Certified bond orders and charges of maleic anhydride in the Hubbard model

The molecule is C₄H₂O₃, with the SMILES O=C1C=CC(=O)O1. Its seven heavy atoms, numbered in that order, have one π orbital each, and the seven bonds are 1–2–3–4–5–6, 2–7 and 5–7. The Hamiltonian is H = −t Σ hᵢⱼ + Σ εᵢnᵢ + U Σ nᵢ↑nᵢ↓, where hᵢⱼ = Σσ (c†ᵢσ cⱼσ + h.c.) hops along a bond. Here t = 1 and U = 1.5, so energies are in units of t. The site energy εᵢ is −1 on oxygens 1 and 6, −2.75 on oxygen 7, and 0 elsewhere.

Consider the lowest state of this finite lattice model with eight π electrons and total spin S = Sᶻ = 0, or the equal mixture if there are several. We bound its expectation values of 11 local operators X, such as h₃₄, n₇, n₂↑n₂↓ and S₃·S₄. A bond's order is ⟨hᵢⱼ⟩/2.

Bounds are rounded outwards (lower ones down, upper ones up). Ratios and percentages come from the printed numbers.

The Hückel levels are −3.493, −1.732, −1.599, −1, 0, 1.342 and 1.732, so eight free electrons close a shell below a gap of 1.000. Atom by atom, the frontier orbitals are (0.50, 0, −0.50, −0.50, 0, 0.50, 0) at −1 and (0.41, −0.41, −0.41, 0.41, 0.41, −0.41, 0) at 0. A Lanczos vector of spin 0 over 1225 determinants shows that the lowest singlet has ⟨H⟩ ≤ −12.0743, against −11.8313 for the best determinant found, a correlation energy of 0.2430. So that singlet's ⟨X⟩ lies between the least and greatest values over all moments that obey its ceiling on ⟨H⟩, make ⟨A†B⟩ a positive semidefinite matrix, and have ⟨A†Z⟩ = 0 for Z = Σnᵢ − 8 and the total Sᶻ and S⁺. They are also invariant under spin rotations and the symmetry (1↔6, 2↔5, 3↔4). A and B run over 1, cᵢσ, nᵢ, nᵢ↑nᵢ↓, cᵢ↑cᵢ↓ and the spins Sᵢ and the families below, together with adjoints, spin-rotated images and i ↔ j.

level | added | moments | ⟨H⟩ ≥ | room under the ceiling | room/correlation energy | seconds for all X
1 | nᵢ↓cᵢ↑ on the 7 atoms | 122 | −12.1891 | 0.1148 | 47% | 1
2 | Sᶻᵢcⱼ↑ + S⁻ᵢcⱼ↓ on the 7 bonds; Sᶻᵢcₖ↑ + S⁻ᵢcₖ↓ on the 9 pairs i, k two bonds apart | 452 | −12.0950 | 0.0207 | 8.5% | 5.6
3 | c†ⱼ↓cᵢ↑cᵢ↓ on the 7 bonds; c†ᵢσ cⱼσ′ and cᵢσ cⱼσ′ on the 7 bonds; nᵢcⱼ↑ on the 7 bonds | 999 | −12.0809 | 0.0066 | 2.7% | 27
4 | stationarity conditions, ⟨[H, A†B]⟩ = 0, true of any eigenstate, for A and B of the form cᵢ↑ or nᵢ↓cᵢ↑ | 999 | −12.0801 | 0.0058 | 2.4% | 26

Each end of each interval on ⟨X⟩ has its own verified certificate.

X | free electrons | level 1 | level 2 | level 3 | level 4 | symmetry-averaged trial state
h₁₂ | 1.486 | [1.21, 1.69] | [1.401, 1.598] | [1.455, 1.566] | [1.499, 1.530] | 1.519
h₂₃ | 0.819 | [0.60, 1.20] | [0.72, 0.99] | [0.775, 0.921] | [0.827, 0.865] | 0.842
h₂₇ | 0.659 | [0.45, 0.95] | [0.60, 0.83] | [0.6556, 0.7747] | [0.7074, 0.7224] | 0.7148
h₃₄ | 1.665 | [1.09, 1.78] | [1.43, 1.69] | [1.5014, 1.6408] | [1.5495, 1.5980] | 1.5803
h₃₄ − h₂₇ | 1.006 | [0.34, 1.15] | [0.69, 1.00] | [0.7725, 0.9417] | [0.8361, 0.8825] | 0.8655
n₂ | 0.659 | [0.67, 1.01] | [0.753, 0.891] | [0.7812, 0.8582] | [0.8138, 0.8245] | 0.8179
n₇ | 1.839 | [1.62, 1.92] | [1.725, 1.852] | [1.7565, 1.8273] | [1.7890, 1.7974] | 1.7939
n₂↑n₂↓ | 0.109 | [0.054, 0.212] | [0.095, 0.158] | [0.1088, 0.1439] | [0.1229, 0.1294] | 0.1262
n₇↑n₇↓ | 0.846 | [0.64, 0.92] | [0.736, 0.856] | [0.7661, 0.8327] | [0.7962, 0.8050] | 0.8013
S₂·S₇ | −0.041 | [−0.35, 0.35] | [−0.079, −0.028] | [−0.0646, −0.0403] | [−0.0567, −0.0468] | −0.0520
S₃·S₄ | −0.260 | [−0.61, 0.61] | [−0.406, −0.274] | [−0.3783, −0.3094] | [−0.3528, −0.3321] | −0.3433

Level 1 proves that bond 3–4 has a higher order than 2–7. Level 2 proves that the interaction lowers ⟨S₃·S₄⟩ and that atom 2 has a positive π charge. Level 4 proves that the interaction raises ⟨n₂↑n₂↓⟩. Subtracting level 4's intervals of h₃₄ and h₂₇ would give [0.8271, 0.8906], 1.37 times as wide as bounding the difference itself. Stationarity narrows the intervals by 59% for S₂·S₇ up to 88% for n₇.

A worse trial state raises the ceiling. At level 3 the interval for h₂₇ then grows like this:

ceiling raised by | room | interval | width/√room
0 | 0.0066 | [0.6556, 0.7747] | 1.5
0.007 | 0.0136 | [0.6286, 0.8000] | 1.5
0.02 | 0.0266 | [0.5928, 0.8327] | 1.5
0.1 | 0.1066 | [0.4637, 0.9427] | 1.5

From the first row to the third, the width goes as the room to the power 0.50, near the ½ expected if the least energy at fixed ⟨X⟩ is quadratic in ⟨X⟩.